Ising model on the bcc lattice, with J₁, J₃, J₄, J₅ and J₆

The infinite bcc lattice consists of the integer points (x, y, z) with all three coordinates even or all odd, with metric R² = x² + y² + z². Each site has a spin σ = ±1, and H = Σ J σᵢσⱼ, counting each pair once, with couplings labelled by symmetry class.

class | R² | example | pairs per site
1 | 3 | (0,0,0) to (1,1,1) | 4
3 | 8 | (0,0,0) to (2,2,0) | 6
4 | 11 | (0,0,0) to (3,1,1) | 12
5 | 12 | (0,0,0) to (2,2,2) | 4
6 | 16 | (0,0,0) to (4,0,0) | 3

Bound the ground-state energy per site, E₀, for (J₁, J₃, J₄, J₅, J₆) = (4, 1, −1, −2, −1), (10, 1, −2, 1, 1), (−8, 4, 2, −1, −1) and (4, 1, 2, 4, 2).

With spatial averages C = ⟨σᵢσⱼ⟩, the energy per site is E = 4J₁C₁ + 6J₃C₃ + 12J₄C₄ + 4J₅C₅ + 3J₆C₆. An inequality that holds in every state of a small cluster can be averaged over all the cluster's symmetry images. That makes it a linear constraint on these moments in any configuration, periodic or not. Below, a, b, c, … are the values on a cluster's sites, in order, and brackets give the classes of their pairs. Each step adds a constraint that the last optimum violates, and minimizes E again. The steps were picked from a wider search, with the final certificate known.

For (4, 1, −1, −2, −1), E = 16C₁ + 6C₃ − 12C₄ − 8C₅ − 3C₆. Term by term, E ≥ −45 at the moments (C₁, C₃, C₄, C₅, C₆) = (−1, −1, 1, 1, 1).
On the triangle a (−2,0,0), b (1,1,1), c (0,2,2) [bc in class 1; ab in 4; ac in 5], ⟨(b+c−a)²⟩ = 3 + 2C₁ − 2C₄ − 2C₅ ≥ 1, as the sum is odd, so L₁ = 1 + C₁ − C₄ − C₅ ≥ 0. It was −2 at the last optimum; now linear programming gives E ≥ −29 at (−1, −1, 1, −1, 1).
On the triangle a (0,0,0), b (2,2,0), c (1,1,1) [ac, bc in 1; ab in 3], (a+b+c)² ≥ 1 gives L₂ = 1 + 2C₁ + C₃ ≥ 0. It was −2; now E ≥ −21 at (0, −1, 1, 0, 1).
On (0,0,0), (3,1,1), (1,3,1) [bc in 3; ab, ac in 4], (b+c−a)² ≥ 1 gives L₃ = 1 + C₃ − 2C₄ ≥ 0. It was −2; now E ≥ −17 at (−1, 1, 1, −1, 1).
On (0,0,0), (4,0,0), (1,1,1) [ac in 1; bc in 4; ab in 6], (a−b+c)² ≥ 1 gives L₄ = 1 + C₁ − C₄ − C₆ ≥ 0. It was −2, but (0, −1, 0, 1, 1) still reaches −17.
On (2,0,0), (0,2,0), (0,0,2) [all pairs in class 3], (a+b+c)² ≥ 1 gives L₅ = 1 + 3C₃ ≥ 0. It was −2; now E ≥ −15 at (−1/3, −1/3, 1/3, 1/3, 1/3).
On a (−1,−1,−1), b (−2,0,0), c (2,0,0), d (0,2,0), e (1,1,1) [ab, ce, de in 1; bd, cd in 3; ac, ad, be in 4; ae in 5; bc in 6], ⟨(c+d+e−a−b)²⟩ = 5 + 6C₁ − 6C₄ − 2C₅ − 2C₆ ≥ 1, so L₆ = 2 + 3C₁ − 3C₄ − C₅ − C₆ ≥ 0. It was −2/3; now E ≥ −43/3 at (−1/3, −1/3, −1/3, 1, 1).
On a (0,0,0), b (2,2,0), c (−1,1,1), d (2,0,2), e (0,2,2) [ac, ce in 1; ab, ad, ae, bd, be, de in 3; bc, cd in 4], ⟨(a+b+c+d+e)²⟩ = 5 + 4C₁ + 12C₃ + 4C₄ ≥ 1, so L₇ = 1 + C₁ + 3C₃ + C₄ ≥ 0. It was −2/3; now E ≥ −13 at (−1/2, 0, −1/2, 1, 1).
The certificate is E + 13 = 5L₁ + 3L₆ + 2L₇, in which no term is negative. From above, a search of periodic cells suggests σ = −1 only where x − z ≡ 0 mod 4 (2-site cell). Per cell 4 of 8, 8 of 12, 12 of 24, 0 of 8 and 0 of 6 pairs are antiparallel, and the moments are (0, −1/3, 0, 1, 1), so E₀ = −13.
Relative to the ordering energy (a uniformly random configuration’s energy minus this one’s), 13, the gap went 246%, 123%, 62%, 31%, 31%, 15%, 10%, 0, and dropping one constraint reopens it to 26% (L₁), 15% (L₆) or 10% (L₇). The simpler choice of σ = +1 everywhere has moments (1, 1, 1, 1, 1), so the certificate's nonzero term is L₇ = 6, and it lies 2·6 = 12 above the lower bound.

For (10, 1, −2, 1, 1), E = 40C₁ + 6C₃ − 24C₄ + 4C₅ + 3C₆. With L₁ to L₇, E ≥ −49 at (−1, 1, 1/3, −1, −1).
On (0,0,0), (1,1,1), (2,2,2) [ab, bc in 1; ac in 5], (a+b+c)² ≥ 1 gives L₈ = 1 + 2C₁ + C₅ ≥ 0. It was −2; now E ≥ −35 at (−1/2, 0, 1/2, 0, −1).
On a (1,1,−1), b (2,0,0), c (0,2,0), d (−1,−1,1), e (0,0,2) [ab, ac, de in 1; bc, be, ce in 3; ae, bd, cd in 4; ad in 5], ⟨(a+b+c−d−e)²⟩ = 5 + 6C₁ − 2C₃ − 6C₄ − 2C₅ ≥ 1, so L₉ = 2 + 3C₁ − C₃ − 3C₄ − C₅ ≥ 0. It was −1; now E ≥ −153/5 at (−2/5, −1/5, 2/5, −1/5, −1).
On a (−1,−1,−1), b (2,0,0), c (0,2,0), d (1,1,1), e (0,0,2) [bd, cd, de in 1; bc, be, ce in 3; ab, ac, ae in 4; ad in 5], ⟨(b+c+d+e−a)²⟩ = 5 + 6C₁ + 6C₃ − 6C₄ − 2C₅ ≥ 1, so L₁₀ = 2 + 3C₁ + 3C₃ − 3C₄ − C₅ ≥ 0. It was −4/5; now E ≥ −143/5 at (−3/10, 0, 1/2, −2/5, −1).
On (1,3,−1), (0,0,0), (3,1,1) [ab, bc in 4; ac in 5], (a−b+c)² ≥ 1 gives L₁₁ = 1 − 2C₄ + C₅ ≥ 0. It was −2/5; now E ≥ −28 at (−3/8, 0, 3/8, −1/4, −1).
On (−2,0,0), (0,0,0), (2,0,0) [ab, bc in a further class 2, with R² = 4; ac in 6], (a−b+c)² ≥ 1 gives 1 + C₆ − 2C₂ ≥ 0. On a (2,0,0), b (0,2,0), c (−1,−1,1), d (1,1,1), e (2,0,2), f (0,2,2) [ad, bd, de, df in 1; ae, bf in 2; ab, cd, ef in 3; ac, bc, ce, cf in 4; af, be in 5], ⟨(a+b−c+2d+e+f)²⟩ = 9 + 16C₁ − 8C₄ + 4C₅ + 4C₂ ≥ 1, so 2 + 4C₁ − 2C₄ + C₅ + C₂ ≥ 0. Adding these two with weights 1 and 2 cancels C₂ and leaves L₁₂ = 5 + 8C₁ − 4C₄ + 2C₅ + C₆ ≥ 0. It was −1; now E ≥ −25 at (−1/2, 0, 1/6, 0, −1/3).
The certificate is E + 25 = 2L₈ + (3/2)L₉ + (5/2)L₁₀ + 3L₁₂. Take σ = −1 only where 3x − z ≡ 0, 2 mod 8 (4-site cell). Per cell 12 of 16, 12 of 24, 20 of 48, 8 of 16 and 8 of 12 pairs are antiparallel, which matches the optimum, so E₀ = −25.
Relative to the ordering energy, 25, the gap went 96%, 40%, 22%, 14%, 12%, 0, and dropping one constraint reopens it to 0.80% (L₈), 2.3% (L₉), 8.0% (L₁₀) or 12% (L₁₂). For general couplings the multipliers are 2J₁ + 10J₄ − 4J₅ + 4J₆ on L₂, 4J₅ − 4J₄ − 10J₆ on L₈, (J₁ − 3J₃ − J₄ − 2J₅ − 4J₆)/2 on L₉, (3J₃ + 2J₅ − J₁ − 7J₄ − 4J₆)/2 on L₁₀ and 3J₆ on L₁₂. Varying J₅ alone, the proof holds for 1/2 ≤ J₅ ≤ 1.

For (−8, 4, 2, −1, −1), E = −32C₁ + 24C₃ + 24C₄ − 4C₅ − 3C₆. With L₁ to L₁₂, E ≥ −71 at (1, −1/3, −1, 1, 1).
On the sites of L₂, (a+b−c)² ≥ 1 gives L₁₃ = 1 − 2C₁ + C₃ ≥ 0. It was −4/3; now E ≥ −337/7 at (3/7, −1/7, −1, 1, 1).
On the sites of L₁₀, ⟨(a+b+c−d+e)²⟩ = 5 − 6C₁ + 6C₃ + 6C₄ − 2C₅ ≥ 1, so L₁₄ = 2 − 3C₁ + 3C₃ + 3C₄ − C₅ ≥ 0. It was −26/7; now E ≥ −31 at (1, 1, −1, −1, 1).
On a (0,0,−2), b (−1,−1,−1), c (0,−2,0), d (−2,0,0), e (2,0,0), f (0,2,0), g (1,1,1), k (0,0,2) [ab, bc, bd, eg, fg, gk in 1; ac, ad, ae, af, cd, ce, ck, df, dk, ef, ek, fk in 3; ag, be, bf, bk, cg, dg in 4; bg in 5; ak, cf, de in 6], ⟨(a−b+c+d−e−f+2g−k)²⟩ = 11 − 18C₁ + 18C₄ − 4C₅ − 6C₆ ≥ 1, so L₁₅ = 5 − 9C₁ + 9C₄ − 2C₅ − 3C₆ ≥ 0. It was −14; now E ≥ −71/3 at (1/3, −1/3, −1/3, −1, 1/3).
On the centred tetrahedron a (0,0,0), b (2,2,0), c (1,1,1), d (2,0,2), e (0,2,2) [ac, bc, cd, ce in 1; ab, ad, ae, bd, be, de in 3], ⟨(a+b−c+d+e)²⟩ = 5 − 8C₁ + 12C₃ ≥ 1, so L₁₆ = 1 − 2C₁ + 3C₃ ≥ 0. It was −2/3; now E ≥ −22 at (1/2, 0, −1/2, −1, −2/3).
On a (1,1,−1), b (−2,0,0), c (0,0,0), d (1,−1,1), e (0,2,2) [ac, cd in 1; bc in 2; ad, ce in 3; ab, ae, bd, de in 4; be in 5], ⟨(a+b−c+d+e)²⟩ = 5 − 4C₁ + 8C₄ + 2C₅ − 2C₂ ≥ 1, so 2 − 2C₁ + 4C₄ + C₅ − C₂ ≥ 0. On a (1,1,−1), b (0,0,0), c (2,0,0), d (0,2,0), e (2,2,0), f (1,1,1), g (1,1,3) [ab, ac, ad, ae, bf, cf, df, ef in 1; af, bc, bd, ce, de, fg in 2; be, cd in 3; bg, cg, dg, eg in 4; ag in 6], ⟨(b+c+d+e+g−a−f)²⟩ = 7 − 16C₁ + 4C₃ + 8C₄ − 2C₆ + 8C₂ ≥ 1, so 3 − 8C₁ + 2C₃ + 4C₄ − C₆ + 4C₂ ≥ 0. Adding these two with weights 4 and 1 cancels C₂ and leaves L₁₇ = 11 − 16C₁ + 2C₃ + 20C₄ + 4C₅ − C₆ ≥ 0. It was −31/3; now E ≥ −19 at (1/2, 0, −1/6, 0, −1/3).
The certificate is E + 19 = (6/31)L₁₃ + (104/31)L₁₄ + (28/31)L₁₅ + (136/31)L₁₆ + (9/31)L₁₇. Take σ = −1 only where x − z ≡ 0, 2 mod 8 (4-site cell). Per cell 4 of 16, 12 of 24, 28 of 48, 8 of 16 and 8 of 12 pairs are antiparallel, which matches the optimum, so E₀ = −19.
Relative to the ordering energy, 19, the gap went 274%, 153%, 63%, 25%, 16%, 0, and dropping one constraint reopens it to 0.50% (L₁₃), 26% (L₁₄), 18% (L₁₅), 15% (L₁₆) or 16% (L₁₇). The simpler choice of σ = −1 only where x − z ≡ 0 mod 4 (2-site cell) has moments (0, −1/3, 0, 1, 1), so the certificate's nonzero terms are L₁₃ = 2/3 and L₁₇ = 40/3, and it lies (6/31)·(2/3) + (9/31)·(40/3) = 4 above the lower bound.

For (4, 1, 2, 4, 2), E = 16C₁ + 6C₃ + 24C₄ + 16C₅ + 6C₆. With L₁ to L₁₇, E ≥ −1378/37 at (−18/37, 6/37, −1, −1/37, −1).
On the sites of L₁₁, (a+b+c)² ≥ 1 gives L₁₈ = 1 + 2C₄ + C₅ ≥ 0. It was −38/37; now E ≥ −26 at (−1/2, 0, −1/2, 0, −1).
On the sites of L₄, (a+b+c)² ≥ 1 gives L₁₉ = 1 + C₁ + C₄ + C₆ ≥ 0. It was −1; now E ≥ −24 at (0, −1/3, 0, −1, −1).
On (−2,0,0), (2,0,0), (0,2,2) [ac, bc in 5; ab in 6], (a+b+c)² ≥ 1 gives L₂₀ = 1 + 2C₅ + C₆ ≥ 0. It was −2; now E ≥ −64/3 at (−1/3, −1/9, −1/3, −1/3, −1/3).
On a (1,−1,−1), b (−1,1,−1), c (3,1,−1), d (1,3,−1), e (0,0,0), f (2,0,0), g (0,2,0), k (2,2,0), l (1,−1,1), m (−1,1,1), o (3,1,1), p (1,3,1), r (0,0,2), s (2,0,2), t (0,2,2), u (2,2,2), v (1,1,3), add these lines, whose means follow the arrows:
  6(el + em + fl + fo + gm + gp + ko + kp + rv + sv + tv + uv) + 3(lr + ls + mr + mt + os + ou + pt + pu) → 96C₁
  9(lv + mv + ov + pv) + 3(es + et + fr + fu + gr + gu + ks + kt) − 2(lm + lo + mp + op) − 4(ab + ac + bd + cd) → 36C₃
  6(ev + fv + gv + kv + lt + lu + ms + mu + or + ot + pr + ps) + 3(ag + ak + ar + as + bf + bk + br + bt + ce + cg + cs + cu + de + df + dt + du + eo + ep + fm + fp + gl + go + kl + km) → 144C₄
  9(am + ao + bl + bp + cl + cp + dm + do) + 6(eu + ft + gs + kr) → 96C₅
  14(lp + mo) + 4(ad + bc) → 36C₆
  3(ef + eg + fk + gk + rs + rt + su + tu) − 6(al + bm + co + dp) → 0, in class 2
  3(av + bv + cv + dv) − 3(ap + bo + cm + dl) → 0, in a further class 8, with R² = 20
Over 2¹⁷ states the least sum is −72, so L₂₁ = 6 + 8C₁ + 3C₃ + 12C₄ + 8C₅ + 3C₆ ≥ 0. It was −14/3; now E ≥ −12 at (−1, 1, −1, 1, 1).
The certificate is E + 12 = 2L₂₁. Take σ = −1 only where x ≡ 0 mod 2 (2-site cell, B2 order). Per cell 8 of 8, 0 of 12, 24 of 24, 0 of 8 and 0 of 6 pairs are antiparallel, which matches the optimum, so E₀ = −12.
Relative to the ordering energy, 12, the gap went 210%, 117%, 100%, 78%, 0, and dropping one constraint reopens it to 78% (L₂₁). The simpler choice of σ = +1 everywhere has moments (1, 1, 1, 1, 1), so the certificate's nonzero term is L₂₁ = 40, and it lies 2·40 = 80 above the lower bound.

The searches whose results were kept took 2 s.